Raising a lower bound with T1 and T2 operators, a few at a time: one C–H σ bond and one C–S σ bond of methanethiol with its C–H5 bond stretched to 2.15 Å

Methanethiol (CH₄S, SMILES CS), with its C–H5 bond stretched from 1.09 to 2.15 Å. Bond lengths in Å: C–S 1.82. We keep 4 electrons in 4 atom-centred combinations of RHF/6-31G* orbitals, and freeze the other 22. They are 1 = sp(C→H5), 2 = s(H5), 3 = sp(C→S), 4 = sp(S→C).

Let a_p and b_p remove an up and a down electron from orbital p, and E_pq = a_p†a_q + b_p†b_q. Then H = Σ h_pq E_pq + ½ Σ (pq|rs) (E_pq E_rs − δ_qr E_ps) is defined by these rounded integrals, with h_pq = h_qp and (pq|rs) = (qp|rs) = (rs|pq). Any others are set to zero. That can drop small repulsion integrals. With that and the rounding, this H is only a model of the active space. Energies are in millihartree.
h11 = −1539, h22 = −1177, h33 = −1727, h44 = −1387, h12 = −68, h13 = −87, h23 = 1, h24 = −1, h34 = −370
(11|11) = 612, (11|22) = 290, (11|33) = 557, (11|44) = 307, (22|22) = 625, (22|33) = 237, (22|44) = 180, (33|33) = 755, (33|44) = 413, (44|44) = 587
(12|12) = 7, (13|13) = 49, (14|14) = 3, (34|34) = 17
(11|12) = −13, (11|13) = 19, (11|14) = 11, (22|12) = −6, (22|13) = 14, (22|14) = 7, (22|23) = −2, (22|24) = 4, (22|34) = 4, (33|12) = −23, (33|13) = 9, (33|14) = 2, (33|24) = −3, (33|34) = 27, (44|12) = −9, (44|13) = 2, (44|14) = −12, (44|23) = 2, (44|24) = −8, (44|34) = 33
(12|13) = 2, (13|23) = −4, (13|24) = 2, (14|34) = −2

E₀ is the lowest energy of this finite-basis H for 4 electrons with total spin 0. ⟨H⟩ is linear in the moments γ_pq = ⟨E_pq⟩ and Γ(pq|rs) = ⟨E_pq E_rs⟩ − δ_qr γ_ps, the spin-free one- and two-electron reduced density matrices (RDMs). As H is real, we can take the state to be real, with γ_pq = γ_qp and Γ(pq|rs) = Γ(rs|pq) = Γ(qp|sr). Minimizing ⟨H⟩ over all values of the moments that meet a chosen set of necessary conditions is a semidefinite program, and gives a lower bound (the variational 2-RDM method, or bootstrap).

Our operators are the excitations E_pq, the triplet excitations M_pq = √6 b_p†a_q, the singlet pairs S_pq = b_q a_p + b_p a_q, the triplet pairs T_pq = √6 a_q a_p, the hole pairs S† and T†, and c_p = √2 a_p and c†. The square roots only clear fractions. Averaging a state over all directions of its spin leaves γ and Γ unchanged, so we always do so, for trial states too. Then γ and Γ determine the averages of our operators' products, through ⟨a_p†a_q⟩ = γ_pq/2, ⟨a_p†b_r†b_s a_q⟩ = [2Γ(pq|rs) + Γ(ps|rq)]/6 and ⟨a_p†a_r†a_s a_q⟩ = [Γ(pq|rs) − Γ(ps|rq)]/6, and the same with a and b exchanged.

The N-representability conditions that we impose are:
- Sum rules, two for the number of electrons and one for the total spin: Σ γ_pp = 4, Σ_r Γ(pq|rr) = 3γ_pq and Σ_r Γ(pr|rq) = 0.
- The square O†O has ⟨O†O⟩ ≥ 0 for every real combination O of the operators in a chosen basis, so that their moment matrix ⟨A†B⟩ is positive semidefinite. It has a block for each type of operator, and the constant 1 counts as type E. Complete blocks give the P (S, T), Q (S†, T†) and G (E, M) conditions.

For a cubic operator O, the three-body terms cancel in the anticommutator {O†, O} = O†O + OO†, which we take as its square. So ⟨{O†, O}⟩ ≥ 0 is one more condition on the same moments (Erdahl). Cubic operators in the basis get blocks of their own, with entries ⟨{A†, B}⟩. The blocks Ec and Ma hold the products E_pq c_r (spin 1/2) and M_pq a_r (spin 3/2), and if complete they give the T2 condition. Sc and Ta hold S_pq c_r (spin 1/2) and T_pq a_r (spin 3/2), and give T1. Not all are independent, as S_pq c_r + S_qr c_p + S_rp c_q = 0.

This H is small enough to diagonalize, so we do that first. To make a trial state, we take the main kets of the exact lowest state, and optimize and round their amplitudes. This trial state, which we don't normalize, gives an upper bound. In its kets, pq creates the singlet pair a_p†b_q† + a_q†b_p†, and pp creates a_p†b_p†.
ψ = 200|12 34⟩ + 163|12 44⟩ + 160|12 33⟩ + 105|22 34⟩ + 103|22 33⟩ + 91|11 34⟩ + 86|11 44⟩ + 73|22 44⟩ + 67|11 33⟩ − 26|24 33⟩ + 21|23 44⟩ − 12|11 24⟩ + 9|13 24⟩ − 8|11 23⟩ − 8|14 33⟩ + 7|14 22⟩ + 6|13 44⟩ + 5|13 22⟩ − 4|11 22⟩
Its energy is U ≈ −4519.044, and its correlation energy, counted from the determinant of its most occupied natural orbitals, is 70. The orbitals hold 0.97, 1.03, 1.00 and 1.00 electrons. By the gap we mean U minus the lower bound, and by a gain or loss a rise or fall of the lower bound. We also use E₀ to judge our progress and decide when to stop.

We start with every linear and quadratic operator in the basis. The bound is then −4520.517.

At each step we look for single operators or small groups that would rule out the current minimizer, and shortlist them, mainly by cheap estimates that use ψ. We try each candidate by solving again, and keep the one that raises the bound most per operator. Those that we show or work through are picked afterwards: the winner, and a sample that favours large gains and violations. Choices are made before rounding, and ties or very near ties are broken arbitrarily. Gains, losses and computed bounds follow from the rounded gaps, so a very small gain or loss shows as zero. Moments, matrix entries, weights and other diagnostics are each rounded from unrounded values, so they can disagree in the last digits, or show as zero when small. Numbers are computed in floating point unless they are called proved. Proved bounds are rounded outwards, and the windows between them come from the printed numbers, as do percentages. By the minimizer we mean the optimal moments, taken near their analytic centre if they aren't unique.

The dual solution is a certificate: it writes ⟨H⟩ as the bound plus nonnegative terms, such as weighted squares. A term's slack is its value in ψ, so the slacks add up to the gap and show where the bound, or ψ, falls short. In a tight certificate, an operator's square can therefore have a large weight only if the operator nearly annihilates ψ. A certificate's split into squares isn't unique, so squares that we quote in different places can come from different splits.

Step 1. The gap is 1.473. We try 22 candidates, and show 11.
(a) The minimizer has Γ(13|31) = −0.522 (−0.501 in ψ; coefficient 49 in ⟨H⟩, counting every term with this moment). For A = M11a2, B = M32a3 and C = M31a4,
⟨{A†, A}⟩ = 3γ11 − 3Γ(11|11) − Γ(11|22) − 2Γ(12|21) = 0.001
⟨{A†, B}⟩ = Γ(11|33) + 2Γ(13|31) = −0.108, ⟨{B†, B}⟩ = 3γ33 − Γ(22|33) − 2Γ(23|32) − 3Γ(33|33) = 1.66
⟨{A†, C}⟩ = −Γ(12|43) − 2Γ(13|42) = −0.046, ⟨{B†, C}⟩ = Γ(12|43) − Γ(13|42) = 1.27, ⟨{C†, C}⟩ = 3γ33 − 2Γ(11|33) + Γ(11|44) − Γ(13|31) − Γ(14|41) − 2Γ(33|44) − Γ(34|43) = 1.31
So O = A + 0.14B − 0.1C has ⟨{O†, O}⟩ = −0.010, against 0.0056 in ψ.
Adding M11a2, M31a4 and M32a3 gains 0.245, though none of them helps alone.
(b) The minimizer has Γ(24|42) = −0.547 (−0.526 in ψ; coefficient 0 in ⟨H⟩). For A = S24c1, B = S22c3 and C = S13c2,
⟨{A†, A}⟩ = 4 − 2γ11 − 2γ22 − 2γ44 + Γ(11|22) + Γ(11|44) + 2Γ(22|44) + 2Γ(24|42) = 0.698
⟨{A†, B}⟩ = 2Γ(13|42) = −0.816, ⟨{B†, B}⟩ = 8 − 8γ22 − 4γ33 + 4Γ(22|22) + 4Γ(22|33) = 0.934
⟨{A†, C}⟩ = γ34 − Γ(11|34) − Γ(13|41) − Γ(22|34) − Γ(23|42) = 0.00, ⟨{B†, C}⟩ = 2γ12 − 2Γ(12|22) − 2Γ(12|33) − 2Γ(13|32) = −0.07, ⟨{C†, C}⟩ = 4 − 2γ11 − 2γ22 − 2γ33 + Γ(11|22) + 2Γ(11|33) + 2Γ(13|31) + Γ(22|33) = 0.68
So O = A + 0.9B + 0.1C has ⟨{O†, O}⟩ = −0.020, against 0.018 in ψ.
Adding S13c2, S22c3 and S24c1 gains 0.099, though none of them helps alone.
(c) The minimizer has Γ(13|31) = −0.522 (−0.501 in ψ; coefficient 49 in ⟨H⟩). For A = S13c2 and B = S11c4,
⟨{A†, A}⟩ = 4 − 2γ11 − 2γ22 − 2γ33 + Γ(11|22) + 2Γ(11|33) + 2Γ(13|31) + Γ(22|33) = 0.683
⟨{A†, B}⟩ = 2Γ(13|42) = −0.816, ⟨{B†, B}⟩ = 8 − 8γ11 − 4γ44 + 4Γ(11|11) + 4Γ(11|44) = 0.952
So O = A + 0.8B has ⟨{O†, O}⟩ = −0.013, against 0.024 in ψ.
Adding S11c4 and S13c2 gains 0.075, though neither helps alone.
Gains from other candidates: E31c2 and E42c2 → 0.075; M11a2 and M32a3 → 0.142; M11a2 and M42a4 → 0.142; M11a4, M21a4 and M22a3 → 0.134; M32a3 and M42a4 → 0.142; S13c4 and S34c1 → 0.142; S14c3 and S34c1 → 0.142; S22c3, S24c1 and S44c2 → 0.161.
We keep M11a2, M31a4 and M32a3. The new certificate has M32a3 in the square of M11a2 + 0.1 M32a3 − 0.07 M31a4, with weight 48, and its cross terms with M32a3 supply 19 of the coefficient 49 of Γ(13|31) in ⟨H⟩.

Step 2. The gap is 1.228. We try 27 candidates, and show 11.
Terms with most slack, taking at most one from each block: the square of E11 + 0.9 E33 + 0.72 E44 − 2.6 + … with weight 256 has 0.27; the square of M11 + 0.93 M22 + 0.8 M44 − 0.58 M43 + … with weight 62 has 0.24.
(a) The minimizer has Γ(12|31) = 0.066 (0.051 in ψ; coefficient 4 in ⟨H⟩) and Γ(13|31) = −0.506 (−0.501 in ψ; coefficient 49 in ⟨H⟩). For A = M11a2, B = M11a3 and C = M32a3,
⟨{A†, A}⟩ = 3γ11 − 3Γ(11|11) − Γ(11|22) − 2Γ(12|21) = 0.0054
⟨{A†, B}⟩ = −Γ(11|23) − 2Γ(12|31) = −0.118, ⟨{B†, B}⟩ = 3γ11 − 3Γ(11|11) − Γ(11|33) − 2Γ(13|31) = 2.44
⟨{A†, C}⟩ = Γ(11|33) + 2Γ(13|31) = −0.077, ⟨{B†, C}⟩ = −Γ(11|23) − 2Γ(12|31) = −0.12, ⟨{C†, C}⟩ = 3γ33 − Γ(22|33) − 2Γ(23|32) − 3Γ(33|33) = 1.68
So O = A + 0.05B + 0.05C has ⟨{O†, O}⟩ = −0.0044, against 0.0013 in ψ.
Adding M11a3 gains 0.494.
(b) The minimizer has Γ(12|31) = 0.066 (0.051 in ψ; coefficient 4 in ⟨H⟩). For A = S22c1 and B = S13c2,
⟨{A†, A}⟩ = 8 − 4γ11 − 8γ22 + 4Γ(11|22) + 4Γ(22|22) = 0.0072
⟨{A†, B}⟩ = 2γ23 − 2Γ(11|23) − 2Γ(12|31) − 2Γ(22|23) = −0.080, ⟨{B†, B}⟩ = 4 − 2γ11 − 2γ22 − 2γ33 + Γ(11|22) + 2Γ(11|33) + 2Γ(13|31) + Γ(22|33) = 0.71
So O = A + 0.1B has ⟨{O†, O}⟩ = −0.0017, against 0.00083 in ψ.
Adding S13c2 and S22c1 gains 0.054, though neither helps alone.
(c) The minimizer has Γ(12|31) = 0.066 (0.051 in ψ; coefficient 4 in ⟨H⟩) and Γ(13|31) = −0.506 (−0.501 in ψ; coefficient 49 in ⟨H⟩). For A = M11a2, B = M22a3 and C = M32a3,
⟨{A†, A}⟩ = 3γ11 − 3Γ(11|11) − Γ(11|22) − 2Γ(12|21) = 0.0054
⟨{A†, B}⟩ = Γ(11|23) + 2Γ(12|31) = 0.118, ⟨{B†, B}⟩ = 3γ22 − 3Γ(22|22) − Γ(22|33) − 2Γ(23|32) = 2.29
⟨{A†, C}⟩ = Γ(11|33) + 2Γ(13|31) = −0.077, ⟨{B†, C}⟩ = 3γ23 − 3Γ(22|23) − 3Γ(23|33) = −0.02, ⟨{C†, C}⟩ = 3γ33 − Γ(22|33) − 2Γ(23|32) − 3Γ(33|33) = 1.68
So O = A − 0.05B + 0.05C has ⟨{O†, O}⟩ = −0.0041, against 0.0017 in ψ.
Adding M22a3 gains 0.489.
Gains from other candidates: M12a4 → 0.401; M12a4, M13a4 and M42a4 → 0.420; M21a2 → 0.040; M21a2 and M23a4 → 0.137; M21a4 → 0.392; M41a2 → 0.021; M43a4 → 0.153; S13c4, S14c3 and S22c3 → 0.277.
We keep M11a3, which takes two electrons from sp(C→H5) and sp(C→S) and puts one into sp(C→H5). To see why M11a2 and M11a3 go together, note that (M11a2)†|14 33⟩ = (M11a3)†|12 34⟩. These kets have amplitudes −8 and 200 in ψ, so they cancel in the adjoint of M11a2 + 0.04 M11a3. Its square averages to 0.0032 in ψ, against 0.0062 for M11a2 alone. The new certificate has M11a3 in the square of M11a2 + 0.07 M32a3 − 0.04 M31a4 + 0.04 M11a3, with weight 132.

In tables, O combines the new operators, and perhaps some already in the basis, so that its square has a negative average at the minimizer.

Step 3. The gap is 0.734. We try 24 candidates, and show 8.
Slack in each block or other part of the certificate, leaving out any that rounds to zero: E 0.45, M 0.05, S 0.09, S† 0.11, T 0.01, T† 0.01, Ma 0.01.
Terms with most slack: the square of E11 + 0.29 E33 + 0.26 E21 − 1.45 + … with weight 270 has 0.25; the square of S34† + 0.74 S33† + 0.48 S44† + 0.3 S11† + … with weight 52 has 0.06.
The minimizer has Γ(12|43) = 0.855 (0.841 in ψ; coefficient 0 in ⟨H⟩) and Γ(14|32) = −0.371 (−0.375 in ψ; coefficient 0 in ⟨H⟩). For A = M11a2, B = M31a4, C = M41a3 and D = M11a3,
⟨{A†, A}⟩ = 3γ11 − 3Γ(11|11) − Γ(11|22) − 2Γ(12|21) = 0.00670
⟨{A†, B}⟩ = −Γ(12|43) − 2Γ(13|42) = −0.03006, ⟨{B†, B}⟩ = 3γ33 − 2Γ(11|33) + Γ(11|44) − Γ(13|31) − Γ(14|41) − 2Γ(33|44) − Γ(34|43) = 1.3186
⟨{A†, C}⟩ = −Γ(12|34) − 2Γ(14|32) = 0.02719, ⟨{B†, C}⟩ = −3Γ(34|34) = −1.1977, ⟨{C†, C}⟩ = 3γ44 + Γ(11|33) − 2Γ(11|44) − Γ(13|31) − Γ(14|41) − 2Γ(33|44) − Γ(34|43) = 1.1323
⟨{A†, D}⟩ = −Γ(11|23) − 2Γ(12|31) = −0.0916, ⟨{B†, D}⟩ = −3Γ(13|43) = −0.143, ⟨{C†, D}⟩ = 3γ14 − 3Γ(11|14) − Γ(13|34) − 2Γ(14|33) = −0.086, ⟨{D†, D}⟩ = 3γ11 − 3Γ(11|11) − Γ(11|33) − 2Γ(13|31) = 2.43
So O = A + 0.33B + 0.33C + 0.07D has ⟨{O†, O}⟩ = −0.00065, against 0.00088 in ψ.
Adding M41a3 gains 0.005.
Other candidates:
add | O | ⟨{O†, O}⟩ | in ψ | gain
M12a3, M12a4, M21a4 | M21a4 + 0.5 M12a4 + 0.3 M11a3 − 0.1 M12a3 + 0.05 M32a3 | −0.0067 | 0.00024 | 0.197
M12a3, M21a3, M22a4, M32a4 | M12a3 + 0.5 M21a3 + 0.3 M22a4 + 0.1 M32a4 − 0.06 M11a3 | −0.0065 | 0.0022 | 0.286
M12a3, M21a3, M22a4, M42a3 | M12a3 + 0.5 M21a3 + 0.3 M22a4 − 0.1 M42a3 − 0.06 M11a3 | −0.0056 | 0.0023 | 0.259
M13a4 | M11a2 − 0.5 M13a4 + 0.1 M32a3 + 0.08 M11a3 − 0.06 M31a4 | −0.0010 | 0.0013 | 0.017
M21a4 | M11a2 + 0.24 M21a4 + 0.17 M11a3 + 0.07 M32a3 − 0.04 M31a4 | −0.00055 | 0.0010 | 0.008
M41a2 | M41a2 − 0.8 M11a2 − 0.13 M32a3 + 0.04 M31a4 | −0.00063 | 0.0033 | 0.007
S13c2, S22c1 | S22c1 + 0.09 S13c2 | −0.00045 | 0.00056 | 0.004
We keep M12a3, M21a3, M22a4 and M32a4. Note that M12a3|22 33⟩ = −M22a4|12 34⟩. These kets have amplitudes 103 and 200 in ψ, so they cancel in M12a3 + 0.52 M22a4. Its square averages to 0.032 in ψ, against 0.70 for M12a3 alone. The new certificate has M22a4 in the square of M12a3 + 0.56 M21a3 + 0.27 M22a4 + 0.12 M32a4 + …, with weight 47.

Step 4. The gap is 0.448. We try 23 candidates, and show 6.
Slack by part: E 0.157, M 0.077, S 0.085, S† 0.104, T 0.005, T† 0.005, Ma 0.015.
Terms with most slack: the square of E44 + 0.57 E34 − 0.53 E43 − 0.46 E11 + … with weight 215 has 0.11; the square of M11 + 0.71 M22 + 0.7 M23 − 0.63 M24 + … with weight 3.5 has 0.07.
add | O | ⟨{O†, O}⟩ | in ψ | gain
M13a4 | M13a4 − 0.09 M11a3 − 0.07 M12a3 − 0.03 M32a3 | −0.0014 | 0.0018 | 0.032
M21a4 | M12a3 + 0.6 M21a3 − 0.43 M21a4 − 0.29 M11a3 + 0.23 M22a4 + 0.12 M32a4 | −0.0013 | 0.0040 | 0.017
M23a4 | M23a4 + 0.3 M12a3 + 0.3 M21a3 − 0.02 M11a3 | −0.0027 | 0.0026 | 0.019
M31a2 | M31a2 + 0.35 M12a3 + 0.35 M21a3 + 0.16 M32a4 | −0.0044 | 0.0030 | 0.106
M41a4, M42a3 | M11a2 + 0.7 M42a3 + 0.6 M32a4 − 0.13 M41a4 + 0.05 M32a3 + 0.04 M11a3 | −0.0067 | 0.0012 | 0.064
S13c2, S22c1 | S22c1 + 0.09 S13c2 | −0.00052 | 0.00056 | 0.004
We keep M31a2, which takes two electrons from sp(C→H5) and s(H5) and puts one into sp(C→S).

Step 5. The gap is 0.342. We try 23 candidates, and show 8.
(a) For A = S44c3, B = S33c4 and C = S13c4,
⟨{A†, A}⟩ = 8 − 4γ33 − 8γ44 + 4Γ(33|44) + 4Γ(44|44) = 0.0143
⟨{A†, B}⟩ = 4γ34 − 4Γ(33|34) − 4Γ(34|44) = −0.0151, ⟨{B†, B}⟩ = 8 − 8γ33 − 4γ44 + 4Γ(33|33) + 4Γ(33|44) = 0.023
⟨{A†, C}⟩ = 2γ14 − 2Γ(13|34) − 2Γ(14|33) − 2Γ(14|44) = −0.081, ⟨{B†, C}⟩ = −4γ13 + 4Γ(13|33) + 2Γ(13|44) = 0.030, ⟨{C†, C}⟩ = 4 − 2γ11 − 2γ33 − 2γ44 + 2Γ(11|33) + Γ(11|44) + 2Γ(13|31) + Γ(33|44) = 0.53
So O = A + 0.4B + 0.1C has ⟨{O†, O}⟩ = −0.0026, against 0.0011 in ψ.
Adding S13c4, S33c4 and S44c3 gains 0.029, though none of them helps alone.
(b) The minimizer has Γ(11|14) = 0.0145 (0.0154 in ψ; coefficient 22 in ⟨H⟩). For A = M41a2, B = M11a2, C = M31a2 and D = M32a3,
⟨{A†, A}⟩ = 3γ44 + Γ(11|22) − 2Γ(11|44) − Γ(12|21) − Γ(14|41) − 2Γ(22|44) − Γ(24|42) = 0.0107
⟨{A†, B}⟩ = 3γ14 − 3Γ(11|14) − Γ(12|24) − 2Γ(14|22) = −0.0015, ⟨{B†, B}⟩ = 3γ11 − 3Γ(11|11) − Γ(11|22) − 2Γ(12|21) = 0.007
⟨{A†, C}⟩ = 3γ34 − 2Γ(11|34) − Γ(13|41) − 2Γ(22|34) − Γ(23|42) = 0.0113, ⟨{B†, C}⟩ = 3γ13 − 3Γ(11|13) − Γ(12|23) − 2Γ(13|22) = −0.0018, ⟨{C†, C}⟩ = 3γ33 + Γ(11|22) − 2Γ(11|33) − Γ(12|21) − Γ(13|31) − 2Γ(22|33) − Γ(23|32) = 0.017
⟨{A†, D}⟩ = 2Γ(13|34) + Γ(14|33) = 0.122, ⟨{B†, D}⟩ = Γ(11|33) + 2Γ(13|31) = −0.062, ⟨{C†, D}⟩ = Γ(12|23) − Γ(13|22) + 3Γ(13|33) = 0.047, ⟨{D†, D}⟩ = 3γ33 − Γ(22|33) − 2Γ(23|32) − 3Γ(33|33) = 1.69
So O = A − 0.4B − 0.4C − 0.08D has ⟨{O†, O}⟩ = −0.0035, against 0.0011 in ψ.
Adding M41a2 gains 0.053.
Gains from other candidates: M13a4 → 0.014; M21a2 → 0.027; M21a2 and M41a4 → 0.028; M23a4 → 0.005; M41a3 → 0.025; M43a4 → 0.003.
We keep M41a2, which takes two electrons from sp(C→H5) and s(H5) and puts one into sp(S→C). The new certificate has M41a2 in the square of M41a2 − 0.22 M11a2 − 0.18 M31a2 − 0.09 M32a3 + …, with weight 37.

Step 6. The gap is 0.289. We try 22 candidates, and show 9.
add | O | ⟨{O†, O}⟩ | in ψ | gain
M12a4, M13a4, M21a4 | M13a4 + 0.7 M21a4 + 0.25 M12a4 + 0.18 M11a3 − 0.14 M12a3 | −0.0033 | 0.0011 | 0.075
M13a4 | M11a2 − 0.9 M13a4 + 0.11 M11a3 + 0.1 M32a3 − 0.07 M31a4 − 0.03 M22a4 | −0.0023 | 0.0010 | 0.019
M21a2 | M12a3 − 0.8 M21a2 + 0.5 M21a3 + 0.24 M22a4 + 0.1 M32a4 − 0.09 M11a3 | −0.0017 | 0.0047 | 0.013
M21a4 | M11a2 + 0.9 M41a2 + 0.25 M21a4 + 0.18 M11a3 − 0.03 M31a4 + 0.03 M32a4 | −0.0011 | 0.00062 | 0.018
M23a4 | M23a4 − 0.74 M12a3 − 0.4 M21a3 − 0.24 M22a4 − 0.1 M32a4 + 0.05 M11a3 | −0.0019 | 0.0012 | 0.009
M31a3 | M41a2 − 0.084 M32a3 + 0.05 M32a4 + 0.02 M31a4 + 0.014 M11a3 − 0.014 M31a3 | −0.000080 | 0.00039 | 0.007
M41a3 | M31a2 − 0.8 M12a3 − 0.52 M31a4 − 0.5 M41a3 − 0.37 M21a3 − 0.29 M22a4 | −0.0014 | 0.00063 | 0.009
M42a3 | M11a2 + 0.12 M32a4 + 0.12 M42a3 + 0.06 M32a3 + 0.037 M11a3 − 0.03 M31a4 | −0.00028 | 0.00029 | 0.004
S11c2, S13c2, S22c3 | S11c2 + 0.17 S22c3 + 0.1 S13c2 | −0.00054 | 0.00079 | 0.002
We keep M12a4, M13a4 and M21a4. Note that (M21a4)†|22 33⟩ = −(M11a3)†|12 34⟩. These kets have amplitudes 103 and 200 in ψ, so they cancel in the adjoint of M21a4 + 0.52 M11a3. Its square averages to 0.016 in ψ, against 0.69 for M21a4 alone. The new certificate has M21a4 in the square of M31a2 + 0.72 M21a4 + 0.38 M12a4 + 0.2 M11a3 + …, with weight 40.

Step 7. The gap is 0.214. We try 16 candidates, and show 6.
Terms with most slack: the square of E44 − 0.98 E33 + 0.82 E34 − 0.8 E43 + … with weight 115 has 0.08; the square of S22† + 0.99 S12† + 0.97 S11† + 0.78 S13† + … with weight 14 has 0.024.
add | O | ⟨{O†, O}⟩ | in ψ | gain
M21a2, M41a3 | M21a2 + M31a4 + 0.9 M41a3 + 0.3 M12a4 − 0.25 M12a3 − 0.15 M32a3 | −0.0059 | 0.0026 | 0.033
M22a3 | M12a3 + 0.58 M21a3 + 0.45 M41a2 + 0.26 M22a4 + 0.13 M32a4 + 0.06 M22a3 | −0.00020 | 0.00031 | 0.024
M31a3, M42a3 | M11a2 + 0.75 M42a3 + 0.7 M32a4 + 0.4 M13a4 + 0.1 M31a3 + 0.05 M31a4 | −0.0072 | 0.0014 | 0.027
M41a3 | M31a4 + 0.9 M13a4 + 0.88 M41a3 − 0.2 M32a3 + 0.07 M22a4 + 0.04 M32a4 | −0.00065 | 0.00095 | 0.018
M41a4, M42a3 | M11a2 + 0.83 M42a3 + 0.75 M32a4 + 0.4 M13a4 − 0.14 M41a4 | −0.0055 | 0.0032 | 0.028
M42a3 | M11a2 + 0.4 M13a4 + 0.32 M32a4 + 0.3 M42a3 + 0.03 M32a3 | −0.0015 | 0.0019 | 0.011
We keep M22a3, which takes two electrons from s(H5) and sp(C→S) and puts one into s(H5). Note that (M22a3)†|12 34⟩ = −(M11a3)†|12 34⟩ and (M22a3)†|13 24⟩ = (M11a3)†|12 34⟩. In ψ, |12 34⟩ and |13 24⟩ have amplitudes 200 and 9, so they cancel in the adjoint of M22a3 + 0.95 M11a3. Its square averages to 0.019 in ψ, against 2.3 for M22a3 alone. The new certificate has M22a3 in the square of M41a2 + 0.89 M13a4 + 0.42 M11a3 + 0.4 M22a3 + 0.23 M12a3 + 0.1 M21a3 + …, with weight 44, and its cross terms with M22a3 supply −12 of the coefficient −46 of Γ(12|33) in ⟨H⟩.

Step 8. The gap is 0.190. We try 14 candidates, and show 7.
add | O | ⟨{O†, O}⟩ | in ψ | gain
M21a2, M31a3, M41a3 | M21a2 + 0.3 M31a2 + 0.18 M21a3 − 0.06 M21a4 + 0.06 M31a3 + 0.01 M41a3 | −0.00077 | 0.00014 | 0.058
M21a2, M41a3 | M22a3 + 0.87 M11a3 − 0.8 M21a2 + 0.15 M12a4 − 0.15 M21a3 − 0.12 M41a3 | −0.00038 | 0.00029 | 0.043
M21a2, M41a3, M41a4 | M21a2 + 0.4 M31a2 + 0.2 M21a3 − 0.07 M21a4 − 0.07 M41a4 + 0.01 M41a3 | −0.00092 | 0.00019 | 0.058
M31a3, M42a3 | M11a2 + 0.45 M42a3 + 0.4 M32a4 + 0.07 M31a3 − 0.04 M22a3 + 0.04 M32a3 | −0.00081 | 0.00090 | 0.022
M41a3 | M31a4 + 0.9 M13a4 + 0.89 M41a3 − 0.4 M31a2 − 0.18 M32a3 + 0.07 M22a4 | −0.00075 | 0.00085 | 0.020
M41a4, M42a3 | M11a2 + 0.57 M42a3 + 0.51 M32a4 − 0.1 M41a4 − 0.04 M22a3 + 0.04 M32a3 | −0.0015 | 0.00063 | 0.028
M42a3 | M11a2 + 0.11 M32a4 + 0.11 M42a3 + 0.064 M32a3 − 0.04 M31a4 − 0.037 M22a3 | −0.00018 | 0.00021 | 0.005
We keep M21a2 and M41a3. Note that (M41a3)†|12 44⟩ = −(M31a4)†|12 33⟩. These kets have amplitudes 163 and 160 in ψ, so they cancel in the adjoint of M41a3 + M31a4. Its square averages to 0.048 in ψ, against 1.1 for M41a3 alone. The new certificate has M41a3 in the square of M11a2 − 0.65 M31a4 − 0.53 M41a3 − 0.46 M21a4 + …, with weight 38.

Step 9. The gap is 0.147. We try 9 candidates, and show 2.
Terms with most slack: the square of E33 − 0.71 E44 − 0.7 E34 − 0.74 + … with weight 125 has 0.071; the square of S11 − 0.91 S12 + 0.81 S22 + 0.72 S34 + … with weight 30 has 0.025.
add | O | ⟨{O†, O}⟩ | in ψ | gain
M23a4 | M23a4 + 0.32 M21a2 + 0.14 M13a4 + 0.07 M21a3 − 0.034 M22a4 | −0.000088 | 0.00016 | 0.003
M31a3 | (no short one found with round coefficients and a sizeable violation) | – | – | 0.015
We keep M31a3, which takes two electrons from sp(C→H5) and sp(C→S) and puts one into sp(C→S).

Step 10. The gap is 0.132. We try 4 candidates.
Slack by part: E 0.053, M 0.001, S 0.026, S† 0.026, Ma 0.026.
As a check, we then solve for each operator not yet in block Ma, with these gains: M11a4 → 0.005; M23a4 → 0.004; M33a4 → 0.005; M41a4 → 0.000; M42a3 → 0.010; M42a4 → 0.000; M43a4 → 0.000.
The best of these is also the best of our candidates. We keep M42a3, which takes two electrons from s(H5) and sp(C→S) and puts one into sp(S→C).

Step 11. The gap is 0.122. We try 3 candidates, and show 1.
add | O | ⟨{O†, O}⟩ | in ψ | gain
M11a4 | (no short one found with round coefficients and a sizeable violation) | – | – | 0.002
We keep M11a4, which takes two electrons from sp(C→H5) and sp(S→C) and puts one into sp(C→H5). The new certificate has M11a4 in the square of M41a2 − 0.76 M11a4 − 0.71 M22a4 + 0.35 M21a4 + …, with weight 33, and its cross terms with M11a4 supply −52 of the coefficient −136 of γ12 in ⟨H⟩.

Step 12. The gap is 0.120. We try 1 candidate.
Gains from some candidates: M23a4 → 0.003.
We keep M23a4, which takes two electrons from sp(C→S) and sp(S→C) and puts one into s(H5).

With 20 operators added, the bound is −4519.161 and the gap is 0.117. We stop here, because we find no single operator or small group that rules out the minimizer. Adding many operators at once and pruning them gives no useful small group either.

Gains from completing one block: Ec → 0.094; Ma → 0.000; Sc → 0.000; Ta → 0.000.
Completing every cubic block would leave a gap of 0.023.

To see which of the first 11 choices still matter, we take each out of the final basis in turn:
operators | gain when added | loss if removed now
M11a2, M31a4, M32a3 | 0.245 | 0.041
M11a3 | 0.494 | 0.002
M12a3, M21a3, M22a4, M32a4 | 0.286 | 0.039
M31a2 | 0.106 | 0.003
M41a2 | 0.053 | 0.002
M12a4, M13a4, M21a4 | 0.075 | 0.024
M22a3 | 0.024 | 0.002
M21a2, M41a3 | 0.043 | 0.040
M31a3 | 0.015 | 0.007
M42a3 | 0.010 | 0.004
M11a4 | 0.002 | 0.005

The sum-of-squares certificate for the conditions that we chose, rounded to rational numbers and verified in exact arithmetic, proves E₀ ≥ −4519.162. These are some of its main squares:
weight | operator | slack
131 | S34† + 0.62 S44† + 0.59 S33† + 0.08 S13† + … | 0.009
60 | M11a2 + 0.46 M23a4 − 0.42 M11a3 − 0.41 M41a2 + … | 0.003
45 | M11a4 + 0.98 M22a4 + 0.48 M21a3 − 0.48 M11a3 + … | 0.002
33 | M41a2 − 0.62 M31a4 − 0.6 M41a3 − 0.31 M12a4 + … | 0.009
22 | M31a2 + 0.73 M21a2 + 0.68 M32a4 + 0.61 M42a3 + … | 0.004
12 | M23a4 − 0.76 M12a3 − 0.71 M21a2 − 0.67 M13a4 + … | 0.005
The operator S34† + S44† puts an electron into the bonding combination of sp(C→S) and sp(S→C), φ3 + φ4 (where φ_p is orbital p), which already holds 1.98 electrons. So its square averages to only 0.039 in ψ, against 1.2 for S34† alone.

With the trial state, we have proved −4519.162 ≤ E₀ ≤ −4519.044, a window of 0.118, or 0.17% of ψ's correlation energy. Our earlier diagonalization gave E₀ ≈ −4519.067, so the lower bound is off by 0.095 and the upper by 0.023.